Raising a lower bound a few operators at a time: 8 electrons in 5 orbitals of nitryl chloride with its N–O4 bond stretched to 1.30 Å

Nitryl chloride (ClNO₂, SMILES Cl[N+](=O)[O-], with its heavy atoms numbered from the left), with its N–O4 bond stretched from 1.16 to 1.30 Å. It lies in the xy plane. We keep 8 electrons in 5 delocalized RHF/6-31G* orbitals, named by their main parts, and freeze the other 32. Filled in the mean field: 1 = s(O4) + σ(N–O4), 2 = s(O4) − σ(N–O4), 3 = πz(N–O4), 4 = p(O4). Empty: 5 = σ*(N–O4).

Let a_p and b_p remove an up and a down electron from orbital p, and E_pq = a_p†a_q + b_p†b_q. Then H = Σ h_pq E_pq + ½ Σ (pq|rs) (E_pq E_rs − δ_qr E_ps) is defined by these rounded integrals, with h_pq = h_qp and (pq|rs) = (qp|rs) = (rs|pq). Any others are set to zero. That can drop small repulsion integrals, apart from their mean field, which we add to h. With that and the rounding, this H is only a model of the active space. Energies are in millihartree.
h11 = −5838, h22 = −5032, h33 = −4756, h44 = −4977, h55 = −4392, h12 = −135, h14 = 1, h15 = 643, h24 = −25, h25 = −306, h45 = 13
(11|11) = 774, (11|22) = 646, (11|33) = 650, (11|44) = 678, (11|55) = 733, (22|22) = 697, (22|33) = 598, (22|44) = 637, (22|55) = 640, (33|33) = 637, (33|44) = 619, (33|55) = 611, (44|44) = 745, (44|55) = 629, (55|55) = 750
(12|12) = 140, (13|13) = 106, (14|14) = 111, (15|15) = 136, (23|23) = 50, (24|24) = 59, (25|25) = 129, (34|34) = 30, (35|35) = 32, (45|45) = 34
(11|12) = −48, (11|15) = −104, (11|24) = 4, (11|25) = −10, (11|45) = −2, (22|12) = 52, (22|14) = 2, (22|15) = −25, (22|24) = 5, (22|25) = 63, (22|45) = −2, (33|12) = 34, (33|15) = −94, (33|24) = 4, (33|25) = 34, (33|45) = −2, (44|12) = 74, (44|14) = −2, (44|15) = −126, (44|24) = 5, (44|25) = 71, (55|12) = −60, (55|14) = −2, (55|15) = −70, (55|24) = 4, (55|25) = −23, (55|45) = −3
(12|15) = −38, (12|24) = 2, (12|25) = 113, (13|23) = 33, (13|35) = −27, (14|24) = 52, (14|45) = −39, (15|24) = −2, (15|25) = −62, (23|35) = −9, (24|25) = 2, (24|45) = −6

E₀ is the lowest energy of this finite-basis H for N↑ = 4 up and N↓ = 4 down electrons. Write u_p = a_p†a_p and d_p = b_p†b_p for the occupations. ⟨H⟩ is linear in the moments, the expectation values of normal-ordered products, which make up the reduced density matrices (RDMs). As H is real, we can take the state to be real, so that a product and its adjoint have the same moment. We also average every state over exchanging up and down, so that ⟨d1⟩ = ⟨u1⟩ and so on. Minimizing ⟨H⟩ over all values of the moments that meet a chosen set of necessary conditions is a semidefinite program, and gives a lower bound (the variational 2-RDM method, or bootstrap).

The N-representability conditions that we impose are:
- Sum rules: ⟨(N↑ − 4)X⟩ = ⟨(N↓ − 4)X⟩ = 0, where X is 1, a_p†a_q or b_p†b_q.
- Box bounds: a product of occupations has a moment between 0 and 1, and any other moment is within ±0.5.
- ⟨A†A⟩ ≥ 0 for each single operator A that is a product of one or two creators or annihilators.
- The square O†O has ⟨O†O⟩ ≥ 0 for every real combination O of the operators in a chosen basis, so that their moment matrix ⟨A†B⟩ is positive semidefinite. It has a block for each way of changing N↑ and N↓, up to exchanging them: a†a (with b†b and 1), a†b, aa, ba, a†a†, a†b†, a and a†. Complete blocks give the P (pair), Q (hole pair) and G (particle–hole) conditions. With only two holes, Q alone would already be exact.

This H is small enough to diagonalize, so we do that first. To make a trial state, we take the main kets of the exact lowest state, and optimize and round their amplitudes. This trial state, which we don't normalize, gives an upper bound. In its kets, pq creates the singlet pair a_p†b_q† + a_q†b_p†, and pp creates a_p†b_p†.
ψ = 500|11 22 33 44⟩ − 35|11 33 44 55⟩ − 21|22 33 44 55⟩ − 15|12 33 44 55⟩ − 11|11 22 33 55⟩ − 11|11 22 44 55⟩ − 3|15 22 33 44⟩
Its energy is U ≈ −24053.187, and its correlation energy, counted from its first ket, is 20. The orbitals hold 1.99, 1.99, 2.00, 2.00 and 0.02 electrons. By the gap we mean U minus the lower bound, and by a gain or loss a rise or fall of the lower bound. We also solve with complete blocks beforehand, and use that bound and E₀ to judge our progress and decide when to stop.

We start with these operators in the basis:
Complete blocks: a†a†
The bound is then −28369.

At each step we look for single operators or small groups that would rule out the current minimizer, and shortlist them, mainly by cheap estimates that use ψ. We try each candidate by solving again, and keep the one that raises the bound most per operator. Those that we show or work through are picked afterwards: the winner, and a sample that favours large gains and violations. Choices are made before rounding, and ties or very near ties are broken arbitrarily. Gains, losses and computed bounds follow from the rounded gaps, so a very small gain or loss shows as zero. Moments, matrix entries, weights and other diagnostics are each rounded from unrounded values, so they can disagree in the last digits, or show as zero when small. Numbers are computed in floating point unless they are called proved. Proved bounds are rounded outwards, and the windows between them come from the printed numbers, as do percentages. By the minimizer we mean the optimal moments, taken near their analytic centre if they aren't unique.

The dual solution is a certificate: it writes ⟨H⟩ as the bound plus nonnegative terms, such as weighted squares. A term's slack is its value in ψ, so the slacks add up to the gap and show where the bound, or ψ, falls short. In a tight certificate, an operator's square can therefore have a large weight only if the operator nearly annihilates ψ. A certificate's split into squares isn't unique, so squares that we quote in different places can come from different splits.

Step 1. The gap is 4316. We try 13 candidates, and show 8.
(a) The minimizer has ⟨a2†b5†b2a5⟩ = −0.5 (0.00 in ψ; coefficient 258 in ⟨H⟩, counting every term with this moment) and ⟨d5a1†a2⟩ = 0.5 (0.00 in ψ; coefficient −240 in ⟨H⟩). For A = a2†b5†, B = a1†b5†, C = a2†b1† and D = a5†b2†,
⟨A†A⟩ = 1 − ⟨u2⟩ − ⟨u5⟩ + ⟨u2d5⟩ = 0
⟨A†B⟩ = −⟨a1†a2⟩ + ⟨d5a1†a2⟩ = 0.62, ⟨B†B⟩ = 1 − ⟨u1⟩ − ⟨u5⟩ + ⟨u1d5⟩ = 0
⟨A†C⟩ = −⟨a1†a5⟩ + ⟨d2a1†a5⟩ = −0.62, ⟨B†C⟩ = ⟨a1†b2†b1a5⟩ = 0.5, ⟨C†C⟩ = 1 − ⟨u1⟩ − ⟨u2⟩ + ⟨u1d2⟩ = 0
⟨A†D⟩ = ⟨a2†b5†b2a5⟩ = −0.5, ⟨B†D⟩ = ⟨a1†b5†b2a5⟩ = 0.5, ⟨C†D⟩ = ⟨a1†b2†b5a2⟩ = −0.5, ⟨D†D⟩ = 1 − ⟨u2⟩ − ⟨u5⟩ + ⟨u2d5⟩ = 0
So O = A − 0.9B + 0.9C + 0.9D has ⟨O†O⟩ = −5.6, against less than 0.01 in ψ.
Adding a1†b5†, a2†b1†, a2†b5† and a5†b2† would constrain ⟨a1†b2†b5a2⟩, ⟨d5a1†a2⟩, ⟨a2†b5†b2a5⟩, ⟨d2a1†a5⟩ and 2 more, whose box-bound terms have slack 226 + 174 + 129 + 124 + 200 = 853. They gain 869.
(b) The minimizer has ⟨d4a4†a5⟩ = −0.5 (0.00 in ψ; coefficient 0 in ⟨H⟩), ⟨a4†a5⟩ = 0.37 (0.00 in ψ; coefficient 52 in ⟨H⟩), ⟨u4⟩ = 1, ⟨u5⟩ = 0, ⟨u4d4⟩ = 1 and ⟨u4d5⟩ = 0. For O = a4†b4† + a5†b4†,
⟨O†O⟩ = [1 − 2⟨u4⟩ + ⟨u4d4⟩] + [1 − ⟨u4⟩ − ⟨u5⟩ + ⟨u4d5⟩] + 2[⟨d4a4†a5⟩ − ⟨a4†a5⟩] = 0.00 + 0.00 − 1.74 = −1.74, against less than 0.01 in ψ.
Adding a4†b4† and a5†b4† gains 6. The new minimizer satisfies this square mainly by moving ⟨d4a4†a5⟩ from −0.5 to 0.5.
Gains from other candidates: a1†a2 and b2†b5 → 226; a1†b5, a2†b2 and a2†b5 → 470; b5a1, b5a2 and b2a5 → 428; a1†b2† and a2†b5† → 226; a1†b2† and a4†b2† → 5; a4†b4† and a4†b5† → 6.
We keep a1†b5†, a2†b1†, a2†b5† and a5†b2†. Since a2†b1† puts an electron into the nearly full s(O4) + σ(N–O4), it nearly annihilates ψ, and its square averages to only 0.0009 there. The new certificate has a2†b1† in the square of a2†b1† + 0.34 a5†b2† + 0.25 a2†b5† − 0.11 a1†b5†, with weight 661, and its cross terms with a2†b1† supply all of the coefficient 452 of ⟨a1†b2†b5a2⟩ in ⟨H⟩.

Step 2. The gap is 3447. We try 19 candidates, and show 7.
Terms with most slack, taking at most one from each block: 452(0.5 + ⟨a1†b5†b2a2⟩) has 226; 419(0.5 − ⟨d1a1†a2⟩) has 208.
(a) The minimizer has ⟨d2a2†a5⟩ = −0.5 (0.00 in ψ; coefficient 252 in ⟨H⟩), ⟨u2⟩ = 1, ⟨u5⟩ = 0, ⟨u2d2⟩ = 1, ⟨u2d5⟩ = 0 and ⟨a2†a5⟩ = 0.12. For O = a2†b2† + a2†b5†,
⟨O†O⟩ = [1 − 2⟨u2⟩ + ⟨u2d2⟩] + [1 − ⟨u2⟩ − ⟨u5⟩ + ⟨u2d5⟩] + 2[⟨d2a2†a5⟩ − ⟨a2†a5⟩] = 0.00 + 0.00 − 1.24 = −1.24, against less than 0.01 in ψ.
Adding a2†b2† would constrain ⟨a1†b5†b2a2⟩, ⟨d2a2†a5⟩ and ⟨d2a1†a2⟩, whose box-bound terms have slack 226 + 47 + 9 = 282. It gains 300.
(b) The minimizer has ⟨d2a1†a4⟩ = −0.5 (0.00 in ψ; coefficient 8 in ⟨H⟩), ⟨a1†a4⟩ = 0.37 (0.00 in ψ; coefficient 4 in ⟨H⟩), ⟨u1⟩ = 1, ⟨u4⟩ = 1, ⟨u1d2⟩ = 1 and ⟨u2d4⟩ = 1. For O = a2†b1† + a2†b4†,
⟨O†O⟩ = [1 − ⟨u1⟩ − ⟨u2⟩ + ⟨u1d2⟩] + [1 − ⟨u2⟩ − ⟨u4⟩ + ⟨u2d4⟩] + 2[⟨d2a1†a4⟩ − ⟨a1†a4⟩] = 0.00 + 0.00 − 1.74 = −1.74, against less than 0.01 in ψ.
Adding a2†b4† would constrain ⟨a2†b4†b2a5⟩ and ⟨d2a1†a4⟩, whose box-bound terms have slack 4 + 4 = 8. It gains 10.
Gains from other candidates: a1†a2 and b2†b5 → 226; b2a2, b1a5 and b5a5 → 331; a1†b4† → 4; a4†b1† → 4; a5†b5† → 265.
We keep a2†b2†, which puts a pair into s(O4) − σ(N–O4).

Step 3. The gap is 3147. We try 17 candidates, and show 11.
Slack in each block or other part of the certificate, leaving out any that rounds to zero: box bounds 3133, single operators 12, a†b† 2.
(a) The minimizer has ⟨a1†b1†b3a3⟩ = −0.5 (0.00 in ψ; coefficient 212 in ⟨H⟩) and ⟨a1†b1†b4a4⟩ = −0.5 (0.00 in ψ; coefficient 222 in ⟨H⟩). For A = a1†b1†, B = a3†b3†, C = a4†b4† and D = a5†b5†,
⟨A†A⟩ = 1 − 2⟨u1⟩ + ⟨u1d1⟩ = 0
⟨A†B⟩ = ⟨a1†b1†b3a3⟩ = −0.5, ⟨B†B⟩ = 1 − 2⟨u3⟩ + ⟨u3d3⟩ = 0
⟨A†C⟩ = ⟨a1†b1†b4a4⟩ = −0.5, ⟨B†C⟩ = ⟨a3†b3†b4a4⟩ = −0.5, ⟨C†C⟩ = 1 − 2⟨u4⟩ + ⟨u4d4⟩ = 0
⟨A†D⟩ = ⟨a1†b1†b5a5⟩ = −0.5, ⟨B†D⟩ = ⟨a3†b3†b5a5⟩ = −0.5, ⟨C†D⟩ = ⟨a4†b4†b5a5⟩ = −0.5, ⟨D†D⟩ = 1 − 2⟨u5⟩ + ⟨u5d5⟩ = 1
So O = A + B + C + 0.6D has ⟨O†O⟩ = −4.4, against 0.26 in ψ.
Adding a1†b1†, a3†b3†, a4†b4† and a5†b5† would constrain ⟨d1a1†a2⟩, ⟨a1†b1†b2a2⟩, ⟨a1†b1†b5a5⟩, ⟨a1†b2†b5a5⟩ and 18 more, whose box-bound terms have slack 213 + 141 + 125 + 117 + 1135 = 1731. They gain 1457.
(b) The minimizer has ⟨a1†b1†b2a2⟩ = −0.5 (0.00 in ψ; coefficient 280 in ⟨H⟩), ⟨a1†b2†b1a2⟩ = −0.5 (0.00 in ψ; coefficient 280 in ⟨H⟩), ⟨u1⟩ = 1, ⟨u2⟩ = 1 and ⟨u1u2⟩ = 1. For O = a1†a2 + 0.7 b1†b2 + 0.7 b2†b1,
⟨O†O⟩ = 1.49[⟨u2⟩ − ⟨u1u2⟩] + 0.49[⟨u1⟩ − ⟨u1u2⟩] + 1.4⟨a1†b2†b1a2⟩ + 1.4⟨a1†b1†b2a2⟩ = 0.00 + 0.00 − 0.70 − 0.70 = −1.40, against 0.01 in ψ.
Adding a1†a2, b1†b2 and b2†b1 would constrain ⟨a1†b1†b2a2⟩ and ⟨a1†b2†b1a2⟩, whose box-bound terms have slack 141 + 140 = 281. They gain 280.
Gains from other candidates: a1†b1 and a2†b1 → 214; a1†b1†, a3†b3† and a4†b4† → 938; a1†b4† → 8; a3†b3† → 188; a3†b3† and a4†b4† → 471; a4†b2† → 8; a4†b4† → 253; a5†b1† → 187; a5†b5† → 325.
We keep a1†b1†, a3†b3†, a4†b4† and a5†b5†.

Step 4. The gap is 1690. We try 15 candidates, and show 8.
Terms with most slack: 280(0.5 + ⟨a1†b2†b1a2⟩) has 140; 276(0.5 − ⟨d1a2†a5⟩) has 138.
(a) The minimizer has ⟨a1†b2†b1a2⟩ = −0.5 (0.00 in ψ; coefficient 280 in ⟨H⟩), ⟨u1⟩ = 1.00, ⟨u2⟩ = 0.99 and ⟨u1d2⟩ = 0.99. For O = a1†b2† + a2†b1†,
⟨O†O⟩ = 2[1 − ⟨u1⟩ − ⟨u2⟩ + ⟨u1d2⟩] + 2⟨a1†b2†b1a2⟩ = 0.00 − 1.00 = −1.00, against less than 0.01 in ψ.
Adding a1†b2† would constrain ⟨a1†b2†b1a2⟩, ⟨d1a2†a5⟩ and ⟨a1†a2⟩, whose box-bound terms have slack 140 + 138 + 46 = 324. It gains 174.
(b) The minimizer has ⟨d4a4†a5⟩ = −0.5 (0.00 in ψ; coefficient 0 in ⟨H⟩), ⟨a4†a5⟩ = 0.37 (0.00 in ψ; coefficient 52 in ⟨H⟩), ⟨u4⟩ = 1.00, ⟨u5⟩ = 0.01, ⟨u4d4⟩ = 1.00 and ⟨u4d5⟩ = 0.01. For O = a4†b4† + a4†b5†,
⟨O†O⟩ = [1 − 2⟨u4⟩ + ⟨u4d4⟩] + [1 − ⟨u4⟩ − ⟨u5⟩ + ⟨u4d5⟩] + 2[⟨d4a4†a5⟩ − ⟨a4†a5⟩] = 0.00 + 0.00 − 1.74 = −1.74, against less than 0.01 in ψ.
Adding a4†b5† would constrain ⟨d5a1†a4⟩, ⟨a1†b2†b4a5⟩, ⟨a2†b2†b5a4⟩, ⟨d5a4†a5⟩ and ⟨d4a4†a5⟩, whose box-bound terms have slack 4 + 4 + 4 + 3 + 3 = 18. It gains 16.
(c) The minimizer has ⟨u1d1⟩ = 1.00 and ⟨u2d2⟩ = 0.98. For O = a1†b1 − a2†b2,
⟨O†O⟩ = [⟨u1⟩ − ⟨u1d1⟩] + [⟨u2⟩ − ⟨u2d2⟩] + 2⟨a1†b2†b1a2⟩ = 0.00 + 0.01 − 1.00 = −0.99, against less than 0.01 in ψ.
Adding a1†b1 and a2†b2 would constrain ⟨a1†b2†b1a2⟩, whose box-bound term has slack 140. They gain 139.
Gains from other candidates: b5a1 and b1a5 → 132; a1†b2† and a4†b2† → 188; a1†b4† → 11; a5†b1† → 169; a5†b4† → 10.
We keep a1†b2†, which puts a pair into s(O4) + σ(N–O4) and s(O4) − σ(N–O4). To see why a1†b2† and a5†b5† go together, note that a1†b2†|12 33 44 55⟩ = −a5†b5†|11 22 33 44⟩. These kets have amplitudes −15 and 500 in ψ, so they cancel in a1†b2† − 0.03 a5†b5†. Its square averages to 0 in ψ, against 0.00089 for a1†b2† alone. The new certificate has a1†b2† in the square of a1†b2† − 0.07 a1†b5† + 0.06 a2†b1† − 0.03 a5†b5† + …, with weight 2240, and its cross terms with a1†b2† supply all of the coefficient 280 of ⟨a1†b2†b1a2⟩ in ⟨H⟩.

Step 5. The gap is 1516. We try 14 candidates, and show 10.
(a) The minimizer has ⟨a1†b5†b1a5⟩ = −0.5 (0.00 in ψ; coefficient 272 in ⟨H⟩), ⟨u1⟩ = 1.00, ⟨u5⟩ = 0.01 and ⟨u1d5⟩ = 0.01. For O = a1†b5† + a5†b1†,
⟨O†O⟩ = 2[1 − ⟨u1⟩ − ⟨u5⟩ + ⟨u1d5⟩] + 2⟨a1†b5†b1a5⟩ = 0.00 − 1.00 = −1.00, against less than 0.01 in ψ.
Adding a5†b1† would constrain ⟨a1†b5†b1a5⟩, ⟨d5a1†a5⟩ and ⟨a1†a2⟩, whose box-bound terms have slack 136 + 52 + 46 = 234. It gains 136.
(b) The minimizer has ⟨d4a4†a5⟩ = −0.5 (0.00 in ψ; coefficient 0 in ⟨H⟩), ⟨a4†a5⟩ = 0.37 (0.00 in ψ; coefficient 52 in ⟨H⟩), ⟨u4⟩ = 1.00, ⟨u4d4⟩ = 1.00 and ⟨u4d5⟩ = 0.01. For O = a4†b4† + a4†b5†,
⟨O†O⟩ = [1 − 2⟨u4⟩ + ⟨u4d4⟩] + [1 − ⟨u4⟩ − ⟨u5⟩ + ⟨u4d5⟩] + 2[⟨d4a4†a5⟩ − ⟨a4†a5⟩] = 0.00 + 0.00 − 1.74 = −1.74, against less than 0.01 in ψ.
Adding a4†b5† would constrain ⟨d5a1†a4⟩, ⟨a1†b2†b4a5⟩, ⟨a2†b2†b5a4⟩, ⟨d5a4†a5⟩ and ⟨d4a4†a5⟩, whose box-bound terms have slack 4 + 4 + 4 + 3 + 3 = 18. It gains 16.
(c) The minimizer has ⟨d2a1†a4⟩ = −0.5 (0.00 in ψ; coefficient 8 in ⟨H⟩), ⟨a1†a4⟩ = 0.37 (0.00 in ψ; coefficient 4 in ⟨H⟩), ⟨u2⟩ = 0.99, ⟨u1d2⟩ = 0.99 and ⟨u2d4⟩ = 0.99. For O = a1†b2† + a4†b2†,
⟨O†O⟩ = [1 − ⟨u1⟩ − ⟨u2⟩ + ⟨u1d2⟩] + [1 − ⟨u2⟩ − ⟨u4⟩ + ⟨u2d4⟩] + 2[⟨d2a1†a4⟩ − ⟨a1†a4⟩] = 0.00 + 0.00 − 1.74 = −1.74, against less than 0.01 in ψ.
Adding a4†b2† would constrain ⟨a1†b2†b4a2⟩, ⟨a2†b4†b2a5⟩, ⟨d2a1†a4⟩, ⟨d2a2†a4⟩ and ⟨d4a2†a4⟩, whose box-bound terms have slack 4 + 4 + 4 + 2 + 2 = 16. It gains 14.
Gains from other candidates: a1†a4, a2†a4 and b1†b4 → 397; a1†a4, b1†b4 and b2†b4 → 397; a1†b1 and a5†b5 → 135; b5a1 and b1a5 → 133; a2†b4† → 14; a4†b5† and a5†b4† → 50; a5†b4† → 14.
We keep a5†b1†, which puts a pair into s(O4) + σ(N–O4) and σ*(N–O4). Since a5†b1† puts an electron into the nearly full s(O4) + σ(N–O4), it nearly annihilates ψ, and its square averages to about 0 there. The new certificate has a5†b1† in the square of a5†b1† + 0.1 a1†b5† − 0.1 a5†b2† + 0.08 a2†b2† + …, with weight 1400, and its cross terms with a5†b1† supply all of the coefficient 272 of ⟨a1†b5†b1a5⟩ in ⟨H⟩.

In tables, O combines the new operators, and perhaps some already in the basis, so that its square has a negative average at the minimizer.

Step 6. The gap is 1380. We try 14 candidates, and show 9.
The off-diagonal moments that lower the minimizer's energy most, relative to ψ, are ⟨a1†a5⟩ = −0.49 (−0.01 in ψ; coefficient 2572 in ⟨H⟩), ⟨a2†a5⟩ = 0.47 (0.00 in ψ; coefficient −1224 in ⟨H⟩) and ⟨a1†a2⟩ = 0.5 (0.00 in ψ; coefficient −540 in ⟨H⟩).
add | O | ⟨O†O⟩ | in ψ | gain
a1†a4, a2†a4, b1†b4 | a1†a4 + a2†a4 + b1†b4 | −3.0 | <0.01 | 397
a1†a4, b1†b4, b2†b4 | a1†a4 + b1†b4 + b2†b4 | −3.0 | <0.01 | 397
a2†b5, a5†b5 | a2†b5 + a5†b5 | −1.0 | 0.01 | 115
b5a2, b5a5 | b5a2 − b5a5 | −1.0 | 0.01 | 113
a2†b4† | a2†b1† + a2†b4† | −1.7 | <0.01 | 14
a4†b2† | a1†b2† + a4†b2† | −1.7 | <0.01 | 14
a4†b5† | a4†b4† + a4†b5† | −1.7 | <0.01 | 16
a4†b5†, a5†b4† | a4†b4† + 0.9 a4†b5† + 0.9 a5†b4† | −4.0 | <0.01 | 50
a5†b4† | a4†b4† + a5†b4† | −1.7 | <0.01 | 16
We keep a1†a4, a2†a4 and b1†b4. The operator a2†a4 + 1.6 a1†a4 puts an electron into the combination of orbitals φ2 + 1.6φ1 (where φ_p is orbital p), which already holds 1.00 up electrons. So its square averages to only 0.0019 in ψ, against 0.0057 for a2†a4 alone. The new certificate has a2†a4 in the square of a1†a4 + 0.94 a2†a4 + 0.57 b1†b4, with weight 196, and its cross terms with a2†a4 supply all of the coefficient 208 of ⟨a1†b4†b2a4⟩ in ⟨H⟩.

Step 7. The gap is 983. We try 31 candidates, and show 13.
Terms with most slack: 228(0.5 − ⟨d5a2†a5⟩) has 114; 212(0.5 + ⟨a1†b3†b1a3⟩) has 106; 160(0.5 − ⟨d3a1†a2⟩) has 79.
(a) The minimizer has ⟨a1†b4†b5a4⟩ = 0.5 (0.00 in ψ; coefficient −156 in ⟨H⟩), ⟨u4a1†a5⟩ = −0.49 (−0.01 in ψ; coefficient −348 in ⟨H⟩), ⟨u4⟩ = 1.00, ⟨u1u4⟩ = 1.00, ⟨u4u5⟩ = 0.01 and ⟨a1†b4†b1a4⟩ = 0.00. For O = a1†a4 + b1†b4 − 0.7 a5†a4,
⟨O†O⟩ = 2[⟨u4⟩ − ⟨u1u4⟩] + 0.49[⟨u4⟩ − ⟨u4u5⟩] + 2⟨a1†b4†b1a4⟩ + 1.4⟨u4a1†a5⟩ − 1.4⟨a1†b4†b5a4⟩ = 0.00 + 0.49 + 0.00 − 0.69 − 0.70 = −0.90, against 0.48 in ψ.
Adding a5†a4 would constrain ⟨a1†b4†b5a4⟩, whose box-bound term has slack 78. It gains 179.
(b) The minimizer has ⟨a2†b4†b2a4⟩ = −0.5 (0.00 in ψ; coefficient 118 in ⟨H⟩) and ⟨u2u4⟩ = 0.99. For O = a2†a4 + b2†b4,
⟨O†O⟩ = 2[⟨u4⟩ − ⟨u2u4⟩] + 2⟨a2†b4†b2a4⟩ = 0.02 − 1.00 = −0.98, against 0.01 in ψ.
Adding b2†b4 would constrain ⟨a2†b4†b2a4⟩, whose box-bound term has slack 59. It gains 59.
Gains from other candidates: u2 → 10; u4 → 4; a5†a4 and b5†b4 → 202; b2†b1 → 4; b2†b5 → 4; b5†b4 → 123; a2†b5 and a5†b5 → 115; b5a2 and b5a5 → 114; b2a5 and b5a5 → 114; a4†b5† → 16; a5†b4† → 16.
We keep a5†a4, which moves an electron from p(O4) to σ*(N–O4).

Step 8. The gap is 804. We try 31 candidates, and show 6.
Slack by part: box bounds 736, a†a 38, a†b† 30.
Off the diagonal, the energy is lowered most by ⟨d4a1†a5⟩ = 0.43 (−0.01 in ψ; coefficient −504 in ⟨H⟩), ⟨a1†a5⟩ = −0.09 (−0.01 in ψ; coefficient 2572 in ⟨H⟩), ⟨a2†a5⟩ = 0.16 (0.00 in ψ; coefficient −1224 in ⟨H⟩) and ⟨d4a1†a2⟩ = −0.48 (0.00 in ψ; coefficient 296 in ⟨H⟩).
add | O | ⟨O†O⟩ | in ψ | gain
d1 | a1†a4 − 0.4 d1 | −0.23 | 0.16 | 1
b1†b5 | a2†a4 − b1†b5 | −1.0 | 0.01 | 4
b2†b4 | a2†a4 + b2†b4 | −0.94 | 0.011 | 78
b5†b4 | a2†a4 − 0.4 b5†b4 | −0.22 | 0.16 | 23
a1†b1, a3†b3 | a1†b1 − a3†b3 | −1.0 | <0.01 | 106
a5†b4† | a4†b4† + a5†b4† | −1.7 | <0.01 | 16
We keep b2†b4, which moves an electron from p(O4) to s(O4) − σ(N–O4). The operator b2†b4 + 1.6 b1†b4 puts an electron into the combination of orbitals φ2 + 1.6φ1, which already holds 1.00 down electrons. So its square averages to only 0.0019 in ψ, against 0.0057 for b2†b4 alone. The new certificate has b2†b4 in the square of a1†a4 + 0.96 b1†b4 + 0.55 b2†b4 + 0.26 a2†a4 + …, with weight 406, and its cross terms with b2†b4 supply all of the coefficient 118 of ⟨a2†b4†b2a4⟩ in ⟨H⟩.

Step 9. The gap is 726. We try 31 candidates, and show 7.
Terms with most slack: 212(0.5 + ⟨a1†b3†b1a3⟩) has 106; 160(0.5 − ⟨d3a1†a2⟩) has 79.
add | O | ⟨O†O⟩ | in ψ | gain
d1 | a1†a4 − b2†b4 − 0.7 d1 | −0.86 | 0.50 | 5
d5 | a1†a4 − d5 | −1.0 | 0.01 | 13
a1†b1, a3†b3 | a1†b1 − a3†b3 | −1.0 | <0.01 | 106
a1†b3, a2†b3 | a1†b3 + a2†b3 | −1.0 | <0.01 | 77
b2a3, b5a3, b3a5 | b5a3 + b3a5 − 0.6 b2a3 | −1.8 | 0.38 | 91
a2†b4† | a2†b1† + a2†b4† | −1.7 | <0.01 | 14
a4†b5† | a4†b4† + a4†b5† | −1.7 | <0.01 | 16
We keep a1†b1 and a3†b3. The new certificate has a1†b1 in the square of a3†b3 − 0.09 a1†b1, with weight 1124, and its cross terms with a1†b1 supply all of the coefficient 212 of ⟨a1†b3†b1a3⟩ in ⟨H⟩.

Steps 10 to 18, showing only what we keep:
step | gap | add | O | ⟨O†O⟩ | in ψ | gain
10 | 620 | a2†b1 | a2†b1 − a3†b3 | −1.0 | <0.01 | 67
11 | 553 | a1†b5 | a1†b5 + a3†b3 | −1.0 | <0.01 | 54
12 | 499 | a2†b2 | a2†b2 − a3†b3 | −1.0 | <0.01 | 50
13 | 449 | a4†b4, a4†b5, a5†b5 | a4†b4 − a4†b5 − 0.8 a5†b5 | −3.3 | <0.01 | 130
14 | 319 | a4†b2 | a4†b2 − a4†b5 | −1.2 | <0.01 | 94
15 | 224.9 | a4†b1 | a1†b1 + a4†b1 | −1.0 | <0.01 | 153.2
16 | 71.7 | a2†b5 | a2†b5 + a3†b3 | −1.0 | 0.01 | 62.4
17 | 9.31 | u3 | b1†b4 − b2†b4 − 0.7 u3 | −0.89 | 0.50 | 6.08
18 | 3.23 | a4†b5† | a4†b5† + 0.4 a5†b5† | −0.24 | 0.16 | 2.48

With 29 operators added, the bound is −24053.941 and the gap is 0.754. We stop here to keep the program small.

Gains from completing one block: a†a → 0.744; a†b → 0.744; aa → 0.000; ba → 0.234; a†b† → 0.744.
Completing every block, which gives all of P, Q and G, would leave a gap of 0.010. Adding the T1 and T2 conditions as well, ⟨O†O + OO†⟩ ≥ 0 for every cubic O, would leave 0.010.

To see which of the first 17 choices still matter, we take each out of the final basis in turn:
operators | gain when added | loss if removed now
a1†b5†, a2†b1†, a2†b5†, a5†b2† | 869 | 122.8
a2†b2† | 300 | 595
a1†b1†, a3†b3†, a4†b4†, a5†b5† | 1457 | 1264
a1†b2† | 174 | 0.111
a5†b1† | 136 | 0.117
a1†a4, a2†a4, b1†b4 | 397 | 3.86
a5†a4 | 179 | 0.001
b2†b4 | 78 | 0.272
a1†b1, a3†b3 | 106 | 360
a2†b1 | 67 | 74.4
a1†b5 | 54 | 65.4
a2†b2 | 50 | 58.2
a4†b4, a4†b5, a5†b5 | 130 | 317
a4†b2 | 94 | 157.4
a4†b1 | 153.2 | 155.1
a2†b5 | 62.4 | 52.2
u3 | 6.08 | 3.84

Call an orbital full if it holds over 1.5 electrons in ψ, empty if under 0.5, and otherwise half-full. This is what the bound loses when a whole class of operators is taken out of the basis, leaving aside the constant and any linear operators:
takes electrons from | puts them into | operators | loss
full | full | 12 | 999
full | empty | 1 | 0.001
empty | full | 3 | 279.2
empty | empty | 1 | 104.0
– | full, full | 12 | 1764
– | empty, full | 9 | 680
– | empty, empty | 1 | 436

The sum-of-squares certificate for the conditions that we chose, rounded to rational numbers and verified in exact arithmetic, proves E₀ ≥ −24053.942. These are some of its main squares:
weight | operator | slack
2636 | a1†b1† + 0.05 a2†b2† + 0.05 a5†b5† + 0.04 a4†b4† + … | 0.02
1814 | a2†b1† + 0.22 a1†b2† + 0.07 a5†b2† + 0.06 a2†b5† + … | 0.0001
1689 | a2†b2† + 0.09 a5†b1† + 0.07 a5†b5† + 0.05 a1†b5† + … | 0.02
1679 | a1†b2† + 0.05 a4†b4† − 0.03 a5†b5† + … | <0.0001
958 | a4†b4† − 0.08 a1†b5† + 0.03 a5†b5† + … | 0.03
145 | b1†b4 + 0.6 b2†b4 + 0.38 a1†a4 + 0.3 a2†a4 + … | 0.24
Note that a1†b1†|22 33 44 55⟩ = a5†b5†|11 22 33 44⟩. These kets have amplitudes −21 and 500 in ψ, so they cancel in a1†b1† + 0.042 a5†b5†. Its square averages to 0 in ψ, against 0.0017 for a1†b1† alone.

With the trial state, we have proved −24053.942 ≤ E₀ ≤ −24053.187, a window of 0.755, or 3.8% of ψ's correlation energy. Our earlier diagonalization gave E₀ ≈ −24053.198, so the lower bound is off by 0.744 and the upper by 0.011.